Relaxation rate of a facilitated spin chain

In equilibrium the sites of an infinite chain independently hold 0 or 1, with probabilities 1/3 and 2/3. Site i is redrawn at rate 1 if at least one of the sets {i + 1, i + 2} and {i + 2, i + 3} holds only 1's, and is frozen otherwise. Bound the generator's gap Δ.

All bounds are rounded outwards (lower ones down, upper ones up). The percentage width comes from the printed bounds, as does the percentage after “at least”, which is rounded down.

Minus the generator is H = Σhᵢ, where hᵢ = g(1 − average over site i), and the rate g depends on the context, which is written with a dot for that site. A site with 111 on its right is always mobile, so that string can spread to free any site, and only constants are invariant.

On 2 free sites (in parentheses) between fixed ones, the nonzero blocks of H are
(00,01)011 (and 3 more with this spectrum): [[2,−2], [−1,1]]/3, eigenvalues 0, 1
(00,01,10,11)110 (and 1 more with this spectrum): [[4,−2,−2,0], [−1,3,0,−2], [−1,0,3,−2], [0,−1,−1,2]]/3, eigenvalues 0, 1 (×2), 2

On 3 free sites, the nonzero blocks of H are
(000,001)011 (and 4 more with this spectrum): [[2,−2], [−1,1]]/3, eigenvalues 0, 1
(000,001,010,011,100,101,110,111)110 (and 1 more with this spectrum): [[4,−2,−2,0,0,0,0,0], [−1,5,0,−2,0,−2,0,0], [−1,0,3,−2,0,0,0,0], [0,−1,−1,4,0,0,0,−2], [0,0,0,0,4,−2,−2,0], [0,−1,0,0,−1,4,0,−2], [0,0,0,0,−1,0,3,−2], [0,0,0,−1,0,−1,−1,3]]/3, characteristic polynomial x(x − 1)²(x − 2)(3x² − 6x + 2)(3x² − 12x + 11), eigenvalues 0, (3 − √3)/3, 1 (×2), (6 − √3)/3, (3 + √3)/3, …
(001,011,101,111)100 (and 1 more with this spectrum): [[4,−2,−2,0], [−1,3,0,−2], [−1,0,3,−2], [0,−1,−1,2]]/3, eigenvalues 0, 1 (×2), 2
(010,011,110,111)011: [[2,−2,0,0], [−1,3,0,−2], [0,0,2,−2], [0,−1,−1,2]]/3, characteristic polynomial x(x − 1)(3x² − 6x + 2), eigenvalues 0, (3 − √3)/3, 1, (3 + √3)/3

Upper bounds. A test function Σₓe^(ikx)uₓ gives Δ ≤ f/S, its Dirichlet form over its variance, per site. Below, [w] is 1 where the string w occurs and 0 elsewhere. For u = [101010] at k = π, f sums probability × rate × |change|² over one direction of each move that contributes: 1010(1→0)011 32/6561 × 1/3 × 1; 10101(1→0)011 64/19683 × 1/3 × 1; 10101(1→0)11 64/6561 × 1/3 × 1. S is the Fourier sum of the covariances at all distances, and both come from unrounded values. The best few distinct bounds from each length of string, with k the best multiple of π/2 or π/3 for each u:
u | mean | covariance at distance 0, 1, … | k | S | f | Δ ≤
[0] | 1/3 | 2/9 | 0 | 2/9 | 32/243 | 16/27
[00] | 1/9 | 8/81, 2/81 | 0 | 4/27 | 8/81 | 2/3
[10] | 2/9 | 14/81, −4/81 | π | 22/81 | 40/243 | 20/33
[010] | 2/27 | 50/729, −4/729, 8/729 | π | 74/729 | 88/2187 | 44/111
[110] | 4/27 | 92/729, −16/729, −16/729 | π/2 | 124/729 | 176/2187 | 44/93
[1010] | 4/81 | 308/6561, −16/6561, 56/6561, −16/6561 | π | 484/6561 | 176/6561 | 4/11
[01010] | 4/243 | 956/59049, −16/59049, 200/59049, −16/59049, … | π | 1484/59049 | 176/19683 | 132/371
[101010] | 8/729 | 0.0109, −64/531441, 0.00232, −64/531441, … | π | 9064/531441 | 352/59049 | 36/103
Optimizing u on 2, 3, 7, 9 sites (2, 4, 64, 256 parameters, 0.3 s) gives Δ ≤ 0.573, 0.294, 0.149, 0.125.

Lower bounds. Let εₘ be the least nonzero level of m consecutive terms with the worst fixed boundary. Terms more than 3 apart commute, so their products are ≥ 0, and ‖h‖ ≤ 1. Squaring the block and adding its translates, as Knabe did, then gives Δ ≥ (mεₘ − 3²)/(m − 3), which no length below makes positive. More flexibly, a semidefinite program makes Σᵢⱼhᵢhⱼ/(m − |i − j|) − γΣhᵢ/m + Y⊗1 − 1⊗Y ≥ 0 on the block, where Y acts on the excited states of m − 1 terms, within each class of strings that they connect. Over all translates Y cancels and only distant products are missing, so H² ≥ γH and Δ ≥ γ.
m | largest matrix | εₘ ≥ | that boundary | unknowns in Y | γ | seconds
4 | 16 | 0.3390 | …110 | 79 | fails (≈ −0.21) | 0.03
5 | 32 | 0.2424 | …110 | 351 | fails (≈ −0.078) | 0.1
6 | 64 | 0.2019 | …110 | 1486 | 0.00209 | 2
7 | 128 | 0.1706 | …110 | 6125 | 0.0326 | 55
8 | 256 | 0.1510 | …110 | – | not run | 0.1
9 | 512 | 0.1360 | …110 | – | not run | 0.7

What mattered at m = 6. Each version of that inequality is limited by a worst block state (uncertified), whose products at distance 0, 1, … add up to about the best γ, in units of its energy. With Y = 0 it has 15, 12, 17, 29, 16, 11% of its energy on successive terms (averaged over degenerate states), whereas Y forces equal shares.
version | % of its energy in the leading contexts | products by distance | γ
Y = 0 | ·111: 53, ·011: 37, ·110: 10 | 1.000, 0.159, −0.889, −0.592, 0.020, 0.014 | none
no products beyond distance 3 | ·111: 52, ·011: 30, ·110: 18 | 1.000, 0.034, −1.014, −0.197 | none
full | ·111: 49, ·011: 33, ·110: 18 | 1.0000, 0.0447, −0.8105, −0.2845, 0.0351, 0.0172 | 0.00209

So 0.0326 ≤ Δ ≤ 0.125, a width of 74% of the upper bound. The level ε₉ exceeds Δ by at least 8.8%.